28 free fermions in a polyomino of 13 squares

· · · · A B · ·
C · · · D E · ·
F G H I J K L M

A to M are unit squares. Spinless fermions fill the lowest 28 levels λₙ of the continuum −∇² in their union, which has hard walls. Bound each level and the total energy. Which particle numbers close a shell?

Bounds, including those on the gaps between levels, are rounded outwards (lower ones down, upper ones up). Gaps and percentages come from the printed bounds.

With area 13, the Li–Yau bound on the sum is 2π×28²/13 ≥ 378.9. Cutting the region into rectangles, and freeing each side that isn't entirely wall, lowers every level. A rectangle's levels are π² times the sum of (half-waves/length)² along x and y:

piece | size | hard on | levels/π²
ABDE | 2×2 | left, right, top | (1/2)² + (1/4)² = 5/16; (1/2)² + (3/4)² = 13/16; 1 + (1/4)² = 17/16; 1 + (3/4)² = 25/16; (1/2)² + (5/4)² = 29/16; (3/2)² + (1/4)² = 37/16; 1 + (5/4)² = 41/16; (3/2)² + (3/4)² = 45/16; too high: (1/2)² + (7/4)² = 53/16
CF | 1×2 | left, bottom, top | (1/2)² + (1/2)² = 1/2; (1/2)² + 1 = 5/4; (1/2)² + (3/2)² = 5/2; (3/2)² + (1/2)² = 5/2; (3/2)² + 1 = 13/4; too high: (1/2)² + 2² = 17/4
GHI | 3×1 | bottom, top | 0 + 1 = 1; (1/3)² + 1 = 10/9; (2/3)² + 1 = 13/9; 1 + 1 = 2; (4/3)² + 1 = 25/9; too high: (5/3)² + 1 = 34/9
JK | 2×1 | bottom | 0 + (1/2)² = 1/4; (1/2)² + (1/2)² = 1/2; 1 + (1/2)² = 5/4; 0 + (3/2)² = 9/4; (1/2)² + (3/2)² = 5/2; (3/2)² + (1/2)² = 5/2; 1 + (3/2)² = 13/4; too high: 2² + (1/2)² = 17/4
LM | 2×1 | right, bottom, top | (1/4)² + 1 = 17/16; (3/4)² + 1 = 25/16; (5/4)² + 1 = 41/16; too high: (1/4)² + 2² = 65/16

Hard partitions raise every level:

piece | size | levels/π²
ABDEJK | 2×3 | (1/2)² + (1/3)² = 13/36; (1/2)² + (2/3)² = 25/36; 1 + (1/3)² = 10/9; (1/2)² + 1 = 5/4; 1 + (2/3)² = 13/9; 1 + 1 = 2; (1/2)² + (4/3)² = 73/36; (3/2)² + (1/3)² = 85/36; (3/2)² + (2/3)² = 97/36; 1 + (4/3)² = 25/9; (1/2)² + (5/3)² = 109/36; (3/2)² + 1 = 13/4; 1 + (5/3)² = 34/9; (3/2)² + (4/3)² = 145/36; 2² + (1/3)² = 37/9; (1/2)² + 2² = 17/4; too high: 2² + (2/3)² = 40/9
CF | 1×2 | 1 + (1/2)² = 5/4; 1 + 1 = 2; 1 + (3/2)² = 13/4; 2² + (1/2)² = 17/4; too high: 1 + 2² = 5
GHI | 3×1 | (1/3)² + 1 = 10/9; (2/3)² + 1 = 13/9; 1 + 1 = 2; (4/3)² + 1 = 25/9; (5/3)² + 1 = 34/9; (1/3)² + 2² = 37/9; too high: (2/3)² + 2² = 40/9
LM | 2×1 | (1/2)² + 1 = 5/4; 1 + 1 = 2; (3/2)² + 1 = 13/4; (1/2)² + 2² = 17/4; too high: 1 + 2² = 5

Crouzeix–Raviart levels μₙ on triangles of diameter at most h give 1/λₙ ≤ 1/μₙ + (0.1893h)² (Liu). This proves λ₃₄ ≥ 43.6, which lets the Lehmann–Goerisch method turn 33 piecewise polynomial Ritz functions into lower bounds. Level by level, there are four lower bounds and two upper ones:

n | ≥ cut | ≥ enclosing 8×3 box | ≥ Liu | ≥ Lehmann | ≤ Ritz | ≤ partitioned
1 | 2.46 | 1.25 | 3.39 | 3.4021 | 3.4022 | 3.57
2 | 3.08 | 1.71 | 6.40 | 6.4274 | 6.4275 | 6.86
3 | 4.93 | 2.48 | 9.11 | 9.1999 | 9.2000 | 10.97
4 | 4.93 | 3.56 | 9.30 | 9.3868 | 9.3869 | 10.97
5 | 8.01 | 4.54 | 10.68 | 10.7439 | 10.7440 | 12.34
6 | 9.86 | 4.95 | 11.29 | 11.3531 | 11.3532 | 12.34
7 | 10.48 | 5.00 | 11.93 | 11.9999 | 12.0000 | 12.34
8 | 10.48 | 5.77 | 12.62 | 12.6905 | 12.6907 | 14.26
9 | 10.96 | 6.64 | 13.55 | 13.6324 | 13.6325 | 14.26
10 | 12.33 | 6.85 | 15.48 | 15.5885 | 15.5886 | 19.74
11 | 12.33 | 8.24 | 16.46 | 16.5694 | 16.5695 | 19.74
12 | 14.25 | 8.65 | 17.74 | 17.8577 | 17.8579 | 19.74
13 | 15.42 | 9.93 | 19.60 | 19.7392 | 19.7393 | 19.74
14 | 15.42 | 10.02 | 19.75 | 19.9277 | 19.9278 | 20.02
15 | 17.88 | 10.48 | 20.87 | 21.0776 | 21.0778 | 23.31
16 | 19.73 | 10.96 | 23.23 | 23.4534 | 23.4536 | 26.60
17 | 22.20 | 11.25 | 24.31 | 24.5600 | 24.5602 | 27.42
18 | 22.82 | 11.94 | 25.85 | 26.1063 | 26.1066 | 27.42
19 | 24.67 | 12.33 | 27.86 | 28.1910 | 28.1914 | 29.89
20 | 24.67 | 13.58 | 28.27 | 28.6069 | 28.6073 | 32.08
21 | 24.67 | 13.72 | 29.34 | 29.7390 | 29.7394 | 32.08
22 | 24.67 | 14.25 | 30.49 | 30.8986 | 30.8993 | 32.08
23 | 25.29 | 15.42 | 31.59 | 32.0152 | 32.0163 | 37.29
24 | 25.29 | 16.51 | 33.99 | 34.5267 | 34.5284 | 37.29
25 | 27.41 | 16.87 | 35.19 | 35.7723 | 35.7746 | 39.76
26 | 27.75 | 17.42 | 36.49 | 37.0492 | 37.0531 | 40.58
27 | 32.07 | 17.70 | 37.93 | 38.6092 | 38.6145 | 40.58
28 | 32.07 | 18.16 | 39.34 | 40.1023 | 40.1080 | 41.95

Below, bracketing sums the cut and partitioned columns, and the finer Liu row and the last row sum theirs. The other rows are separate runs. Rows with a polynomial degree use Lehmann–Goerisch and Ritz, on meshes that are plain or graded towards the re-entrant corners. Liu's totals are compared with the last upper bound.

method | size | total ≥ | total ≤ | gap/upper | time
bracketing | 5 and 4 pieces | 486 | 666 | 27% | –
Liu, h = 0.35 | 576 edges | 516.6 | – | 15% | 0.1 s
Liu, h = 0.088 | 9792 edges | 602.0 | – | 1.2% | 2.5 s
degree 2 | 161 functions | no bound, as Ritz value 33 is 47.63 | 644.7 | – | 20 ms
degree 3 | 397 functions | 561 | 613 | 8.5% | 80 ms
degree 3, graded | 703 functions | 573 | 612 | 6.4% | 0.1 s
degree 5, graded | 2921 functions | 609.226 | 609.251 | 0.0041% | 0.5 s

With λ₂₉ ≥ 41.0554, the lower bounds' mean spacing is 1.34. The widest proved gaps follow one particle (at least 3.02, or 2.3 spacings), two particles (at least 2.77, or 2.1 spacings) and 23 particles (at least 2.51, or 1.9 spacings). Even the narrowest, after three particles, is at least 0.18, so all 28 levels are simple.